Effective mass along ∇y from the ground state's density, in an orthorhombic lattice with space group Pcca

In the infinite continuum, H = −∇² + (∇²√ρ)/√ρ has ground state √ρ, where

ρ = 1 + 0.25 C₁ − 0.3 C₂ + 0.7 C₃
C₁ = cos y
C₂ = cos x sin y sin z
C₃ = sin x sin 2z

The coordinates are the phases of the reciprocal basis vectors, in which ∇² = ∂x² + 1.5∂y² + 0.5∂z². For small k along ∇y the lowest band is φ|k|². Bound φ = m/m*, which is also a mean-field condensate's superfluid fraction at this density.

Bounds are rounded outwards (lower ones down, upper ones up). Percentages come from the printed numbers.

For periodic u, the state √ρ exp(iκ(y + u)) has energy κ²J, where J = ⟨ρ|∇(y + u)|²⟩ is a mean over the cell. The best u is exact to order κ², so φ = min J/1.5. Subdividing the cell proves 0.04 ≤ ρ ≤ 1.96, so φ ≥ 0.04. By Cauchy–Schwarz, any conserved current also gives a lower bound. A uniform one gives φ ≥ 1/⟨1/ρ⟩ ≥ 0.74, and straight streamlines (Leggett) the mean of each line's harmonic mean, φ ≥ 0.94. At fixed y, ρ averages to 1 + 0.25 cos y, so the best u(y) gives the harmonic mean of that, φ ≤ 0.969.

Any u has a residual r = ∇·ρ∇(y + u), and correcting it would lower J by exactly ⟨r (−∇·ρ∇)⁻¹ r⟩. Replacing ρ there by its extremes puts the minimum between J − R/0.04 and J − R/1.96, where R = ⟨r (−∇²)⁻¹ r⟩. These eleven waves are needed, with −∇²f = tf:

wave | t | mean square
f₁ = sin y | 1.5 | 1/2
f₂ = cos x cos y sin z | 3 | 1/8
f₃ = cos x sin z | 1.5 | 1/4
f₄ = sin x sin y sin 2z | 4.5 | 1/8
f₅ = sin 2x cos y cos z | 6 | 1/8
f₆ = sin 2y | 6 | 1/2
f₇ = cos x cos 2y sin z | 7.5 | 1/8
f₈ = sin 2y cos 2z | 8 | 1/4
f₉ = cos 2x sin 2y | 10 | 1/4
f₁₀ = sin 2x cos y cos 3z | 10 | 1/8
f₁₁ = cos 2x sin 2y cos 2z | 12 | 1/8

∇y·∇C₁ = −1.5 f₁, ∇y·∇C₂ = 1.5 f₂ and ∇y·∇C₃ = 0. So u = 0 has r = −0.375 f₁ − 0.45 f₂ and R = 0.375²×(1/2)/1.5 + 0.45²×(1/8)/3 ≈ 0.05531, giving 0.078 ≤ φ ≤ 0.982, which gains nothing from below. Next vary u in f₁ and f₂.

−∇·(C₁∇f₁) = (3/2) f₆
−∇·(C₂∇f₁) = −(3/2) f₇
−∇·(C₃∇f₁) = (3/2) f₄
−∇·(C₁∇f₂) = (3/4) f₃ + (9/4) f₇
−∇·(C₂∇f₂) = (3/8) f₆ − (1/2) f₈ + (5/8) f₉ − (3/4) f₁₁
−∇·(C₃∇f₂) = (3/4) f₅ − (5/4) f₁₀

With coefficients c₁ and c₂, J = 1.5 + 0.375 c₁ + 0.1125 c₂ + 0.75 c₁² + 0.375 c₂². Near its minimum, u = −0.25 f₁ − 0.15 f₂ has J ≈ 1.4447 and
r = 0.028125 f₃ + 0.2625 f₄ + 0.07875 f₅ + 0.076875 f₆ + 0.196875 f₇ + 0.0225 f₈ − 0.028125 f₉ − 0.13125 f₁₀ + 0.03375 f₁₁.
Then R ≈ 0.003576 (its largest parts being 54% from f₄, 18% from f₇ and 14% from f₆), so 0.903 ≤ φ ≤ 0.962. The best u has the symmetry of ∇y·∇ρ, and all such waves up to a cutoff give:

symmetrized waves in u | J/1.5 ≤ | φ ≥ | φ ≤ | width/(1 − φ) | time
3 with t ≤ 3 | 0.964 | 0.905 | 0.962 | 142% | 1 ms
8 with t ≤ 5.5 | 0.962 | 0.931 | 0.962 | 77% | 0.9 ms
18 with t ≤ 9.5 | 0.9606 | 0.9512 | 0.9604 | 23% | 0.9 ms
41 with t ≤ 16.5 | 0.9601 | 0.9581 | 0.9601 | 5.0% | 1 ms
94 with t ≤ 28.5 | 0.95998 | 0.95954 | 0.95997 | 1.1% | 2 ms
212 with t ≤ 49.5 | 0.959947 | 0.959856 | 0.959945 | 0.22% | 4 ms
467 with t ≤ 84.5 | 0.959940 | 0.959924 | 0.959939 | 0.037% | 13 ms

So 1.041732 ≤ m*/m ≤ 1.041750. Second order in ρ − 1 gives 1 − 0.05531/1.5, which is provably too high, by about 8.0% of 1 − φ. Along ∇x, φ lies in [0.9506, 0.9507], so that direction is heavier. Along ∇z, φ lies in [0.9045, 0.9048], so that direction is heavier.

Changing the modulation gives:

ρ | second order | certified φ
1 + 0.125 C₁ − 0.15 C₂ + 0.35 C₃ | 0.9908 | [0.9906, 0.9907]
1 − 0.3 C₂ + 0.7 C₃ | 0.9944 | [0.9940, 0.9941]
1 + 0.25 C₁ + 0.7 C₃ | 0.9688 | [0.9664, 0.9665]
1 + 0.25 C₁ − 0.3 C₂ | 0.9631 | [0.9622, 0.9623]